Density-matrix bounds for formaldehyde oxide (H₂COO) as the O1–O2 bond stretches, (8e, 7o)

The model geometry is planar Cs, with these bond lengths in Å: C–O1 1.26; O1–O2 1.30; C–H1 1.09; C–H2 1.08. Angles: O2–O1–C 121°, H1–C–O1 119°, H2–C–O1 116°. Dihedral: H1–C–O1–O2 0°. From there O1–O2 is set to r = 1.1, 1.3, 1.6, 1.9, 2.2, 2.6 and 3.2 Å, the pieces moving rigidly. At each point H is the Coulomb Hamiltonian of 8 electrons in the 7 natural orbitals of a ¹A′ CASSCF/cc-pVDZ solution, with 8 inner orbitals (8 a′) kept full. This finite model is defined by its integrals in double precision, and its lower bounds say nothing about the continuum.

Orbitals at 1.3 Å (Cs labels; main atomic weights):
1 (a′): σ(C–O1); O1 2p 60%, C 2p 25%
2 (a″): π(O1–O2); O1 2p 57%, O2 2p 38%
3 (a′): σ(O1–O2); O1 2p 49%, O2 2p 42%
4 (a″): mixed π; C 2p 43%, O2 2p 43%
5 (a″): π*(C–O1, O1–O2); C 2p 51%, O1 2p 29%
6 (a′): σ*(O1–O2); O2 2p 51%, O1 2p 25%
7 (a′): σ*(C–O1); C 2p 35%, O1 2p 23%, C 2s 21%, non-valence 10%

E(r) is H's lowest singlet eigenvalue, in millihartree (mEh) from −188.549 hartree. The correlation energy will mean its depth below the restricted Hartree–Fock solution of H that is reached from Φ, the closed-shell determinant of these orbitals with most weight in that state. How do the lower bounds hold up along this path, and do MP2 or coupled cluster fall below them?

Energy bounds are rounded outwards (lower ones down, upper ones up), and MP2, CCSD and CCSD(T) energies towards E. The bounds' gaps, and the percentages that follow, come from the printed numbers.

⟨H⟩ is linear in the one- and two-electron density matrices (the moments), so its minimum under conditions that every state obeys is a lower bound, here certified in interval arithmetic. The minimizing moments are called the optimum. With annihilators a, occupations n = a†a and their total N, ⟨B†B⟩ ≥ 0 for any linear combination B of monomials aa (D), a†a† (Q) or a†a (G). For aaa (T1) or a†aa (T2), the three-electron terms cancel in ⟨B†B + BB†⟩ ≥ 0. The moments are spin-invariant, and obey the sum rules ⟨X(N − 8)⟩ = ⟨XS_z⟩ = 0 for X = 1 or a†a.

Full CI gives the trial state Ψ (¹A′), which is numerically exact, so the gaps below are the lower bounds' own slack.
r | natural occupations | weight of Φ | correlation energy | E ≤
1.1 Å | 1.98 1.98 1.98 1.86 0.16 0.02 0.02 | 0.90 | 136 | −87.362
1.3 Å | 1.98 1.97 1.95 1.87 0.15 0.05 0.02 | 0.89 | 146 | −153.334
1.6 Å | 1.99 1.98 1.95 1.93 0.08 0.05 0.03 | 0.93 | 132 | −142.820
1.9 Å | 2.00 1.98 1.97 1.93 0.07 0.03 0.03 | 0.94 | 123 | −125.358
2.2 Å | 2.00 1.98 1.97 1.93 0.07 0.03 0.02 | 0.94 | 119 | −113.075
2.6 Å | 2.00 1.98 1.97 1.93 0.07 0.03 0.02 | 0.95 | 117 | −104.204
3.2 Å | 2.00 1.98 1.97 1.93 0.07 0.03 0.02 | 0.95 | 116 | −98.896

Lower bounds, with each gap as a share of the correlation energy:
r | DQ | DQG | DQG+T1 | DQG+T1+T2
1.1 Å | −503 (306%) | −96.88 (7.0%) | −90.70 (2.5%) | −87.849 (0.36%)
1.3 Å | −683 (363%) | −165.57 (8.4%) | −158.37 (3.4%) | −154.464 (0.77%)
1.6 Å | −772 (477%) | −152.33 (7.2%) | −147.06 (3.2%) | −143.516 (0.53%)
1.9 Å | −694 (462%) | −130.91 (4.5%) | −128.25 (2.4%) | −125.844 (0.40%)
2.2 Å | −670 (468%) | −117.31 (3.6%) | −115.68 (2.2%) | −113.486 (0.35%)
2.6 Å | −650 (466%) | −108.03 (3.3%) | −106.74 (2.2%) | −104.582 (0.32%)
3.2 Å | −640 (466%) | −102.67 (3.3%) | −101.43 (2.2%) | −99.263 (0.32%)
mean seconds | 0.2 | 0.3 | 0.6 | 3.5

Next is the DQG optimum, uncertified. An eigenvalue is the least value of a condition's mean square over B with coefficients of norm 1 (– if above −10⁻⁵).
r | DQG gap | largest difference from Ψ's occupations | T1 eigenvalue | T2 eigenvalue | gap closed by T1
1.1 Å | 9.518 | 0.0073 | −0.0056 | −0.0079 | 65%
1.3 Å | 12.236 | 0.014 | −0.0065 | −0.013 | 59%
1.6 Å | 9.51 | 0.018 | −0.0065 | −0.011 | 55%
1.9 Å | 5.552 | 0.0087 | −0.0049 | −0.0069 | 48%
2.2 Å | 4.235 | 0.0067 | −0.0039 | −0.0055 | 38%
2.6 Å | 3.826 | 0.0065 | −0.0035 | −0.0052 | 34%
3.2 Å | 3.774 | 0.0066 | −0.0033 | −0.0050 | 33%

At 1.3 Å, where the DQG gap is largest in mEh, Ψ has the leading weights |2222000⟩ 0.892, |2220200⟩ 0.056, |2112110⟩ 0.014 (digits are occupations of that point's natural orbitals, in order). The DQG optimum violates T1, for example on orbitals 2 [π(O1–O2)], 3 [σ(O1–O2)], 4 [mixed π] and 6 [σ*(O1–O2)]. Take B₁ = a₆↑a₃↑a₂↑ and B₂ = a₆↑a₄↑a₃↑ (braces are anticommutators).
rounded mean of | Ψ | DQG
{B₁†, B₁} = n₂↑n₃↑n₆↑ + (1−n₂↑)(1−n₃↑)(1−n₆↑) = 1 − n₂↑ − n₃↑ − n₆↑ + n₂↑n₃↑ + n₂↑n₆↑ + n₃↑n₆↑ | 0.0013 | 0.0003
{B₂†, B₂} = n₃↑n₄↑n₆↑ + (1−n₃↑)(1−n₄↑)(1−n₆↑) | 0.0017 | −0.0008
{B₁†, B₂} = −[n₃↑n₆↑ − (1−n₃↑)(1−n₆↑)]a†₂↑a₄↑ = (1 − n₃↑ − n₆↑)a†₂↑a₄↑ | 0.0002 | 0.0024
The last column's −0.0008 for B₂ is already impossible, and the cross term makes it worse. For B = B₁ − B₂, ⟨B†B + BB†⟩ = 0.0003 − 0.0008 − 2×0.0024 = −0.0053, against 0.0026 in Ψ. Alone, this 2×2 block gives E ≥ −165.18, closing 3.2% of the gap.

That optimum also violates T2, for example on orbitals 3 [σ(O1–O2)], 5 [π*(C–O1, O1–O2)] and 6 [σ*(O1–O2)]. For B = a†₅↓a₆↑a₃↑, {B†, B} = n₃↑(1−n₅↓)n₆↑ + (1−n₃↑)n₅↓(1−n₆↑) = n₅↓ − n₃↑n₅↓ + n₃↑n₆↑ − n₅↓n₆↑ has the mean 0.002 in Ψ, but −0.003 in that optimum. Alone, this inequality gives E ≥ −165.42, closing 1.2% of the gap.

At 3.2 Å, Ψ has the leading weights |2222000⟩ 0.946, |2220200⟩ 0.024, |2211110⟩ 0.011. The DQG optimum violates T1, for example on orbitals 2 [O1 2p], 3 [σ(C–O1)], 6 [σ*(C–O1)] and 7 [outer O1 p]. Take B₁ = a₇↑a₃↑a₂↓ and B₂ = a₆↑a₃↓a₃↑.
rounded mean of | Ψ | DQG
{B₁†, B₁} = n₂↓n₃↑n₇↑ + (1−n₂↓)(1−n₃↑)(1−n₇↑) = 1 − n₂↓ − n₃↑ − n₇↑ + n₂↓n₃↑ + n₂↓n₇↑ + n₃↑n₇↑ | 0.0057 | 0.0045
{B₂†, B₂} = n₃↑n₃↓n₆↑ + (1−n₃↑)(1−n₃↓)(1−n₆↑) | 0.0006 | 0.0000
{B₁†, B₂} = −[n₃↑ + (1−n₃↑)]a†₂↓a†₇↑a₆↑a₃↓ = −a†₂↓a†₇↑a₆↑a₃↓ | −0.0007 | −0.0020
In the last column B₂ has a mean square of about zero, which by Cauchy–Schwarz leaves no room for such a cross term. For B = B₁ + 2B₂, ⟨B†B + BB†⟩ = 0.0045 + 4×0.0000 − 4×0.0020 = −0.0035, against 0.0053 in Ψ. Alone, this 2×2 block gives E ≥ −102.64, closing 0.8% of the gap.

MP2, CCSD (iterated from the CISD amplitudes) and CCSD(T) are floating-point values for the same H, on the restricted Hartree–Fock solution that Φ relaxes to.
r | HOMO–LUMO gap (hartree) | MP2 | CCSD | CCSD(T)
1.1 Å | 0.51 | −62.2 | −83.0 | −86.41
1.3 Å | 0.49 | −123.4 | −147.0 | −151.74
1.6 Å | 0.64 | −129.7 | −141.03 | −141.71
1.9 Å | 0.74 | −120.3 | −124.03 | −124.30
2.2 Å | 0.79 | −109.4 | −111.92 | −112.08
2.6 Å | 0.80 | −100.7 | −103.11 | −103.25
3.2 Å | 0.79 | −95.2 | −97.82 | −97.95
All the values shown lie above the upper bounds, and so above E.

One point's lower bound and another's upper bound enclose E(3.2 Å) − E(1.3 Å), which the trial energies put at 54.438.
conditions | at least | at most | width over that
DQG | −102.67 − (−153.334) = 50.664 | −98.896 − (−165.57) = 66.674 | 29%
DQG+T1 | −101.43 − (−153.334) = 51.904 | −98.896 − (−158.37) = 59.474 | 14%
DQG+T1+T2 | −99.263 − (−153.334) = 54.071 | −98.896 − (−154.464) = 55.568 | 2.7%
DQG proves that 1.3 Å is the lowest of these points in this orbital space, whereas DQ cannot rule out 1.1 Å, 1.6 Å, 1.9 Å, 2.2 Å, 2.6 Å or 3.2 Å.